16 electrons in a three-dimensional parabolic dot

N = 16 electrons have H = Σ½(pᵢ² + rᵢ²) + ΣV(rᵢⱼ) on ℝ³, in oscillator units, with V = 2/r for each of 120 pair distances r. This is Hooke's atom with ω = 1/4 in atomic units. E is the ground-state energy.

Bounds are rounded outwards (lower ones down, upper ones up). Gaps come from the printed numbers.

Filling shells gives 2 × 1.5 + 6 × 2.5 + 8 × 3.5 = 46 for V = 0, of which 44.5 is internal. Keeping fractions x of the internal kinetic energy and y of the trap leaves 44.5√(xy).

Tangent: convexity in r² gives 1/r ≥ 3/(2 × 3.5) − r²/(2 × 3.5³). Over 120 pairs that uses 16 × 2/3.5³ = 0.74636 of the trap, so E ≥ 1.5 + 44.5√0.25364 + 360/3.5, at least 126.76.

Pairs: give them 0.5 of the kinetic energy and 0.89 of the trap, as 1p²/16 + 0.89r²/32 + 2/r each. Its levels are certified to be at least 0.9823 if even and 0.9940 if odd, and the Young diagram [2⁸] allows the most even pairs, (120 − 48)/2 = 36. So E ≥ 1.5 + 44.5√(0.5 × 0.11) + 36 × 0.9823 + 84 × 0.9940 ≥ 130.79. Giving them everything, as Hall and Post do, yields 130.32.

Onsager: centre a countercharge 16 on the centre of mass, ρ = 0, filling a ball of radius 3.45. Its potential is at least 24(1 − ρ²/35.7075)/3.45, and its self-energy is 153.6/3.45. Spreading each electron in a ball of radius 3.45/∛16 costs at most 0.9∛16/3.45. As field energy is positive, ΣV + 0.77928 × ½Σρᵢ² ≥ 2 × (66.783 − 10.518) up to rounding, so E ≥ 1.5 + 44.5√0.22072 + 112.530, at least 134.93.

From above, average the C(12, 8) determinants of least quanta at internal frequency Ω. By relative quanta q, with 1/r in units of √(Ω/2π):
q | pairs | ⟨1/r⟩ | product
0 | 721/44 | 2 | 32.773
1 | 666/11 | 4/3 | 80.727
2 | 355/22 | 7/6 | 18.826
3 | 270/11 | 1 | 24.545
4 | 105/44 | 11/12 | 2.188
The sum is 159.059, so the energy is 1.5 + 22.25(Ω + 1/Ω) + 126.911√Ω, and Ω = 0.43 gives E ≤ 146.04.

Relative to the shift 146.04 − 46, the gaps are 19% for the tangent, 15% for pairs and 11% for Onsager, so 134.93 ≤ E ≤ 146.04.

For other N:
N | free | tangent point | tangent bound | radius | Onsager | Ω | upper
8 | 18 | 2.85 | 40.14 | 2.85 | 40.98 | 0.51 | 45.54
15 | 42.5 | 3.4 | 114.09 | 3.4 | 120.98 | 0.44 | 131.27
17 | 49.5 | 3.55 | 139.94 | 3.5 | 149.48 | 0.42 | 161.40
32 | 114 | 4.25 | 397.49 | 4.2 | 438.32 | 0.35 | 463.95